Sums of squares for the gap of a 4-state chain with a matrix-product ground state

On an infinite chain with the states |0⟩, |1⟩, |2⟩, |3⟩, Ω has amplitudes ⋯A(s₁)A(s₂)⋯, where
A(0) = [[2,0], [0,1]]
A(1) = [[0,2], [0,0]]
A(2) = [[3,0], [0,2]]
A(3) = [[0,1], [−2,0]]
In H = Σhᵢ, each h projects 2 adjacent sites on the kernel of their density matrix in Ω. Bound the bulk gap Δ.

All bounds are rounded outwards (lower ones down, upper ones up). The percentage width comes from the printed bounds, as does the factor after “at least”, which is rounded down.

The entries of A(s₁)A(s₂) give the 2-site states that occur in Ω:
(1,1): 4|00⟩ + 6|02⟩ − 4|13⟩ + 6|20⟩ + 9|22⟩ − 2|33⟩
(1,2): 4|01⟩ + 2|03⟩ + 2|10⟩ + 4|12⟩ + 6|21⟩ + 3|23⟩ + |30⟩ + 2|32⟩
(2,1): −2|03⟩ − 4|23⟩ − 4|30⟩ − 6|32⟩
(2,2): |00⟩ + 2|02⟩ + 2|20⟩ + 4|22⟩ − 4|31⟩ − 2|33⟩
They span 4 of 16 dimensions. Products of length 1 span all 2×2 matrices and 2 sites have exactly 4 zero-energy states. So on any longer stretch those differ only by their end indices, and Ω is the infinite chain's only one. The range of h, split into the parts P that it does not mix, is the orthogonal complement, spanned by these vectors:
P₁: |11⟩
P₂: |02⟩ − |20⟩; |02⟩ + |13⟩ + |33⟩; |13⟩ + |31⟩ − 2|33⟩; 2|00⟩ − |13⟩ + |20⟩ − 2|22⟩ − |31⟩; 2|00⟩ − 2|02⟩ − 2|20⟩ + 2|22⟩ + |33⟩
P₃: |01⟩ − |12⟩; |01⟩ + |10⟩ − |21⟩; |10⟩ − |23⟩ + |30⟩; |03⟩ − |23⟩ − |30⟩ + |32⟩; |10⟩ − |12⟩ + |23⟩ − |30⟩; 3|03⟩ − |12⟩ − |32⟩

The transfer map E(X) = ΣA(s)XA(s)ᵀ is [[13,5], [4,5]] on X₁₁,X₂₂ and [[8,−2], [−2,8]] on X₁₂,X₂₁. From (x − 3)(x − 6)(x − 10)(x − 15) = 0 its top eigenvalue is λ = 15, with left eigenvector L = diag(2, 1) and right R = diag(5, 2). The next in modulus is 10, so the correlation length is 2.47.

One site has density matrix [[21,0,32,0], [0,8,0,4], [32,0,49,0], [0,4,0,12]]/90. A single mode Σₓe^(ikx)(Oₓ − ⟨O⟩)Ω is orthogonal to Ω, so Δ is at most its energy f/S, where f and S are the Fourier sums over all x of ⟨O₀†HOₓ⟩ and of the connected Cₓ = ⟨O₀†Oₓ⟩. Cₓ and S come from unrounded values. The 9 best distinct bounds from the |s⟩⟨t|, with k the best multiple of π/2 or π/3 for each O:
O | ⟨O⟩ | C₀, C₁, C₂ | f | k | S | Δ ≤
|0⟩⟨1| | 0 | 4/45, 8/675, 64/10125 | 0.1409 − 0.002974 cos k | 0 | 292/2025 | 0.957
|0⟩⟨3| | 0 | 2/15, 4/225, 46/3375 | 0.2113 − 0.009258 cos k | 0 | 58/225 | 0.784
|1⟩⟨0| | 0 | 7/30, 8/675, 64/10125 | 0.2543 − 0.1321 cos k | 0 | 0.2886 | 0.424
|1⟩⟨1| | 4/45 | 164/2025, −16/2025, −16/10125 | 0.09687 − (208/5115) cos k | 0 | 124/2025 | 0.918
|1⟩⟨2| | 0 | 49/90, 8/225, 64/3375 | 0.600 − 0.277 cos k | 0 | 959/1350 | 0.455
|2⟩⟨1| | 0 | 4/45, 8/225, 64/3375 | 0.0900 + 0.0109 cos k | 0 | 172/675 | 0.396
|2⟩⟨3| | 0 | 2/15, 4/75, 0.0381 | 0.135 + 0.00163 cos k | 0 | 194/405 | 0.286
|3⟩⟨0| | 0 | 7/30, 4/225, 46/3375 | 0.232 − 0.130 cos k | 0 | 161/450 | 0.286
|3⟩⟨2| | 0 | 49/90, 4/75, 0.0381 | 0.5515 − 0.2707 cos k | 0 | 721/810 | 0.316
Optimizing a plane wave of one tensor B that replaces the A's on 1, 2, 3, 4 sites (12, 48, 192, 768 parameters, 4 s) gives Δ ≤ 0.0570, 0.0569, 0.0569, 0.0569 at k = 0.

A short certificate, checked exactly, is M = 0.49{h₁,h₂} + 0.51{h₂,h₃} + {h₁,h₃} + ΣᵢΣ_P aᵢ(P) Pᵢ ≥ 0, where h = ΣP:
P | a₁, a₂, a₃ | 1 − Σa
P₁ | 0.17, 0.575, 0.227 | 0.028
P₂ | 0.226, 0.515, 0.231 | 0.028
P₃ | 0.247, 0.473, 0.252 | 0.028
The anticommutators have total weight 1 at each distance up to 2, as in H², and farther terms commute and have products ≥ 0. So the translates of M add up to at most H² − 0.028H, and Δ ≥ 0.028.

Lower bounds. Let εₘ be the least nonzero level of m consecutive terms with open ends. Terms more than 1 apart commute, so their products are ≥ 0, and ‖h‖ ≤ 1. Squaring the block and adding its translates, as Knabe did, then gives Δ ≥ (mεₘ − 1)/(m − 1). Gosset and Mozgunov's weights j(m + 1 − j) on the terms give (25/21)(ε₄ − 1/5) at m = 4. More flexibly, a semidefinite program makes Σᵢⱼhᵢhⱼ/(m − |i − j|) − γΣhᵢ/m + Y⊗1 − 1⊗Y ≥ 0 on the block, where Y acts on the excited states of m − 1 terms, within each class of strings that they connect. Over all translates Y cancels and only distant products are missing, so H² ≥ γH and Δ ≥ γ.
m | largest matrix | εₘ ≥ | Knabe | Gosset–Mozgunov | unknowns in Y | γ | seconds
2 | 32 | 0.5028 | 0.0056 | 0.0056 | 37 | 0.0409 | 0.05
3 | 128 | 0.3099 | none | 0.0137 | 901 | 0.0532 | 1
4 | 512 | 0.2176 | none | 0.0209 | – | not run | 0.3

What mattered at m = 3. Each version of that inequality is limited by a worst block state (uncertified), whose products at distance 0, 1, … add up to about the best γ, in units of its energy. With Y = 0 it has 25, 50, 25% of its energy on successive terms, whereas Y forces equal shares.
version | % of its energy in the leading parts of h | products by distance | γ
Y = 0 | P₃: 85, P₂: 9, P₁: 6 | 1.000, −1.035, 0.001 | none
no products beyond distance 1 | P₃: 76, P₂: 13, P₁: 11 | 1.0000, −0.9490 | 0.0509
full | P₃: 77, P₂: 13, P₁: 10 | 1.0000, −0.9476, 0.0008 | 0.0532
The best trial state puts 9, 12, 79% of its energy in P₁, P₂, P₃.

So 0.0532 ≤ Δ ≤ 0.0569, a width of 6.5% of the upper bound. The level ε₄ exceeds Δ by a factor of at least 3.8. A ring of 7 sites has gap 0.0570 (uncertified), but these bounds are for the infinite chain.